Charge transfer with five strictly correlated electrons on 10 sites of a triangular lattice

A finite lattice model has five electrons, at most one per site. Along two unit vectors at 60°, the sites are A (3,0), B (1,1), C (2,1), D (3,1), E (1,2), F (2,2), G (3,2), H (0,3), J (1,3), K (2,3):

     A
  B C D
   E F G
  H J K

The Coulomb pair energy 36/r is rounded to w = 36, 21, 18, 14, 12 at squared distances r² = 1, 3, 4, 7, 9. For 0 ≤ x ≤ 0.9 the mean occupations are ρ = A 0.4, B 0.7, C 0.5, D 0.1 + x, E 0.6, F 0.4, G 0.3, H 1 − x, J 0.6, K 0.4. A plan is a mixture of configurations (lists of occupied sites) with these means, and V(x) is the least mean repulsion of any plan.

The pair energies are
   B  C  D  E  F  G  H  J  K
A 21 36 36 18 21 18 12 14 14
B    36 18 36 21 14 21 18 14
C       36 36 36 21 18 21 18
D          21 36 36 14 18 21
E             36 18 36 36 21
F                36 21 36 36
G                   14 21 36
H                      36 18
J                         36

Lower bounds. For a potential u on the sites, let c be the least of repulsion minus summed u over the 252 configurations. Averaging over a plan gives V(x) ≥ c + Σ u_i ρ_i(x), a line of slope u_D − u_H. Each u below is optimal at the stated x, and a configuration that attains c is in brackets.
1. At x = 0, u = (0, 27, 43, 9, 64, 49, 5, 28, 42, 17) has c = 243 − 168 = 75 (ABEFH) and Σuρ = 160.8 − 19x, so V ≥ 235.8 − 19x.
2. At x = 0.9, u = (9, 18, 46, 34, 43, 49, 12, 0, 21, 8) has c = 220 − 112 = 108 (ABDEK) and Σuρ = 107.4 + 34x, so V ≥ 215.4 + 34x.
3. Lines 1 and 2 cross at x ≈ 0.38, where u = (0, 15, 40, 18, 40, 43, 0, 4, 26, 4) has c = 257 − 124 = 133 (ABEFJ) and Σuρ = 94.7 + 14x, so V ≥ 227.7 + 14x.
4. Lines 1 and 3 cross at x ≈ 0.25, where u = (0, 23, 42, 18, 59, 54, 11, 23, 42, 18) has c = 257 − 178 = 79 (ABEFJ) and Σuρ = 154.6 − 5x, so V ≥ 233.6 − 5x.
5. Lines 2 and 3 cross at x ≈ 0.62, where u = (3, 15, 40, 25, 40, 46, 6, 0, 21, 5) has c = 239 − 110 = 129 (ABDFJ) and Σuρ = 93 + 25x, so V ≥ 222 + 25x.
6. Lines 1 and 4 cross at x ≈ 0.16, where u = (0, 24, 43, 12, 61, 49, 5, 25, 44, 19) has c = 257 − 178 = 79 (ABEFJ) and Σuρ = 156.2 − 13x, so V ≥ 235.2 − 13x.
7. Lines 3 and 4 cross at x ≈ 0.31, where u = (0, 17, 42, 18, 44, 45, 2, 8, 32, 8) has c = 257 − 138 = 119 (ABEFJ) and Σuρ = 110.1 + 10x, so V ≥ 229.1 + 10x.
8. Lines 3 and 5 cross at x ≈ 0.52, where u = (0, 12, 37, 21, 37, 43, 2, 0, 21, 2) has c = 239 − 97 = 142 (ABDFJ) and Σuρ = 82.4 + 21x, so V ≥ 224.4 + 21x.
9. Lines 2 and 5 cross at x ≈ 0.73, where u = (6, 18, 43, 28, 43, 46, 6, 0, 21, 5) has c = 236 − 116 = 120 (ABDEJ) and Σuρ = 99.9 + 28x, so V ≥ 219.9 + 28x.
10. Lines 3 and 8 cross at x ≈ 0.47, where u = (0, 15, 40, 19, 40, 44, 1, 3, 25, 4) has c = 257 − 124 = 133 (ABEFJ) and Σuρ = 93.9 + 16x, so V ≥ 226.9 + 16x.

Upper bounds. At both ends, and wherever the highest line changes, a plan attains it:
x = 0: 0.3 ABFHJ + 0.2 BCEHK + 0.2 CEGHJ + 0.1 AEFHK + 0.1 BCGHJ + 0.1 BDEHK costs 0.3·221 + 0.2·254 + 0.2·257 + 0.1·233 + 0.1·220 + 0.1·220 = 235.8.
Lines 1 and 6, x = 0.6/6 = 0.1: 0.2 ABFHJ + 0.2 BCGHJ + 0.2 BDEHK + 0.1 ABEFJ + 0.1 ACEHK + 0.1 CEFHK + 0.1 CEGHJ costs 0.2·221 + 0.2·220 + 0.2·220 + 0.1·257 + 0.1·227 + 0.1·276 + 0.1·257 = 233.9.
Lines 6 and 4, x = 1.6/8 = 0.2: 0.3 BCGHJ + 0.2 ABEFJ + 0.2 CDEHK + 0.1 ABFHJ + 0.1 AEFHK + 0.1 BDEHK costs 0.3·220 + 0.2·257 + 0.2·239 + 0.1·221 + 0.1·233 + 0.1·220 = 232.6.
Lines 4 and 7, x = 4.5/15 = 0.3: 0.3 CDEHK + 0.2 ABEGJ + 0.1 ABEFJ + 0.1 ABFHJ + 0.1 BCFHK + 0.1 BCGHJ + 0.1 BDFHJ costs 0.3·239 + 0.2·214 + 0.1·257 + 0.1·221 + 0.1·239 + 0.1·220 + 0.1·239 = 232.1.
Lines 7 and 3, x = 1.4/4 = 0.35: 0.25 ABEGJ + 0.25 CDEHK + 0.15 BCFHK + 0.15 BDFHJ + 0.05 ABEFJ + 0.05 ABFHJ + 0.05 ACEGJ + 0.05 BCDHJ costs 0.25·214 + 0.25·239 + 0.15·239 + 0.15·239 + 0.05·257 + 0.05·221 + 0.05·239 + 0.05·236 = 232.6.
Lines 3 and 10, x = 0.8/2 = 0.4: 0.2 ABEGJ + 0.2 BDFHJ + 0.2 CDEHK + 0.1 ABEFJ + 0.1 ACEGJ + 0.1 BCDHK + 0.1 BCFHK costs 0.2·214 + 0.2·239 + 0.2·239 + 0.1·257 + 0.1·239 + 0.1·214 + 0.1·239 = 233.3.
Lines 10 and 8, x = 2.5/5 = 0.5: 0.2 ACEGJ + 0.2 BCDHK + 0.2 BDEFJ + 0.1 ABEGJ + 0.1 ABFHK + 0.1 BDFHJ + 0.1 CDEHK costs 0.2·239 + 0.2·214 + 0.2·276 + 0.1·214 + 0.1·199 + 0.1·239 + 0.1·239 = 234.9.
Lines 8 and 5, x = 2.4/4 = 0.6: 0.2 ACEGJ + 0.2 BCDHK + 0.2 BDEFJ + 0.1 ABDFJ + 0.1 ABEGJ + 0.1 BDFHK + 0.1 CDEHK costs 0.2·239 + 0.2·214 + 0.2·276 + 0.1·239 + 0.1·214 + 0.1·220 + 0.1·239 = 237.
Lines 5 and 9, x = 2.1/3 = 0.7: 0.2 ABDFJ + 0.2 ACEGJ + 0.2 BCDHK + 0.1 BDEFJ + 0.1 BDEFK + 0.1 BDEGJ + 0.1 CDEHK costs 0.2·239 + 0.2·239 + 0.2·214 + 0.1·276 + 0.1·260 + 0.1·236 + 0.1·239 = 239.5.
Lines 9 and 2, x = 4.5/6 = 0.75: 0.25 ABDFJ + 0.15 ACEGJ + 0.15 BDEGJ + 0.15 CDEHK + 0.1 BCDHK + 0.1 BDEFK + 0.05 BCDEK + 0.05 BCDFJ costs 0.25·239 + 0.15·239 + 0.15·236 + 0.15·239 + 0.1·214 + 0.1·260 + 0.05·257 + 0.05·276 = 240.9.
x = 0.9: 0.3 ABDFJ + 0.2 CDEGJ + 0.1 ABDEK + 0.1 BCDEK + 0.1 BCDGJ + 0.1 BDEFK + 0.1 CDEHK costs 0.3·239 + 0.2·264 + 0.1·220 + 0.1·257 + 0.1·239 + 0.1·260 + 0.1·239 = 246.
Mixing neighbouring plans attains it in between, so V is exact throughout. Its greatest sag below its end-to-end chord is 7.17, and relative to that the largest gap was 64% with 2 lines, 17% with 3, 15% with 4, 4.8% with 5, 4.6% with 6 or 7 and 2.0% with 8 or 9.

At a kink two potentials are optimal, so their difference stops a combination of counts n from fluctuating:
x | slope | in every optimal plan
0.1 | −19 → −13 | 3n(D) + 2n(JK) − 3n(BEH) = −4
0.2 | −13 → −5 | 8n(DG) + 7n(F) + 2n(A) + n(BCK) = 10, and also n(DFG) = 1
0.3 | −5 → 10 | 15n(EH) + 10n(JK) + 9n(FG) + 6n(B) = 40, and also n(BEH) = 2
0.35 | 10 → 14 | n(AD) − n(EHK) − 2n(J) = −2
0.4 | 14 → 16 | n(DFG) − n(HJ) = 0
0.5 | 16 → 21 | 5n(D) + 4n(G) + 3n(A) + 2n(F) + n(K) − n(J) = 6, and also n(AD) = 1
0.6 | 21 → 25 | n(DG) − 3n(HJ) = −2
0.7 | 25 → 28 | n(ABCDE) = 3
0.75 | 28 → 34 | 2n(DG) + n(ACFK) = 4
For any bias b between −5 and 10, V(x) − bx is least at x = 0.3.